Two strictly correlated electrons in a power-law dot with a super-Gaussian core

In the continuous plane, two electrons have a density ρ that is the sum of a part ∝ exp(−r³), holding 1.2, and a part ∝ (1 + r²/36)⁻⁵, holding 0.8. Pairs at distance d repel with w = 1/d − 1/√(d² + 16). V is the least mean repulsion of any plan, a joint distribution of the two positions with density ρ.

Bounds on the repulsion are rounded outwards (lower ones down, upper ones up). Gaps come from the printed numbers.

The distance is at most r₁ + r₂, with equality on opposite sides of the centre. Its mean is therefore at most ∫rρ ≈ 1.2·0.7385 + 0.8·2.945 ≈ 3.242, and as w is falling and convex, V ≥ w(∫rρ) ≥ 0.114. Convexity also makes it best to match small radii with large ones, since swapping partners brings two distances closer together whenever one pair has both larger radii. With N(r) the mean number within r, the optimal plan has N(r₁) = t and N(r₂) = 2 − t, for t uniform in (0, 1). The two radii meet at r = 0.988.

To bound its energy, cut t into K equal slices. Since w is convex, a pair's mean repulsion in a slice is at least w at its mean distance (Jensen), and at most the chord of w there, drawn across all distances that the positions' ranges allow (w at the least, if they are unbounded). For K = 5, with the chords from unrounded radii:
t | inner radius | outer radius | mean distance | repulsion ≥ | ≤
0 to 0.2 | 0 to 0.379 | 3.86 to ∞ | 0.252 + 5.42 | 0.0322 | 0.0792
0.2 to 0.4 | 0.379 to 0.548 | 2.61 to 3.86 | 0.46726 + 3.1865 | 0.0891 | 0.0990
0.4 to 0.6 | 0.548 to 0.691 | 1.66 to 2.61 | 0.6203 + 2.123 | 0.1583 | 0.1732
0.6 to 0.8 | 0.691 to 0.832 | 1.20 to 1.66 | 0.7609 + 1.387 | 0.2453 | 0.2544
0.8 to 1 | 0.832 to 0.988 | 0.988 to 1.20 | 0.9078 + 1.086 | 0.2778 | 0.2822

Averaging over the slices, with the last upper bound standing for V in gap/V:
K | V ≥ | V ≤ | gap/V | time
1 | 0.114 | 0.770 | 403% | <0.01 s
2 | 0.151 | 0.272 | 74% | <0.01 s
5 | 0.16054 | 0.17760 | 10% | 0.01 s
20 | 0.16266 | 0.16395 | 0.79% | 0.04 s
100 | 0.162854 | 0.162933 | 0.049% | 0.2 s
500 | 0.1628676 | 0.1628734 | 0.0036% | 0.8 s

The dual certificate is the Kantorovich potential u, with u′(r) = w′(r + f), where f is the partner's radius, and u(∞) = 0. Then u(r₁) + u(r₂) − w(d) is greatest on the plan, where it equals 0.468, so V = ∫ρu − 0.468. Uncertified values:
r | N(r) | f | w(r + f) | u(r) | u(f)
0.084 | 0.010 | 8.46 | 0.011 | 0.468 | 0.011
0.19 | 0.051 | 5.97 | 0.026 | 0.467 | 0.027
0.33 | 0.152 | 4.30 | 0.053 | 0.465 | 0.056
0.47 | 0.301 | 3.156 | 0.091 | 0.459 | 0.099
0.58 | 0.444 | 2.39 | 0.136 | 0.452 | 0.152
0.69 | 0.599 | 1.669 | 0.209 | 0.438 | 0.238
0.8 | 0.756 | 1.2635 | 0.262 | 0.418 | 0.313
0.91 | 0.904 | 1.08 | 0.279 | 0.393 | 0.354
1 | 1.013 | 0.977 | 0.282 | 0.372 | 0.378
1.4 | 1.316 | 0.750 | 0.245 | 0.285 | 0.428
2.6 | 1.598 | 0.549 | 0.121 | 0.135 | 0.454
4.3 | 1.848 | 0.330 | 0.053 | 0.056 | 0.465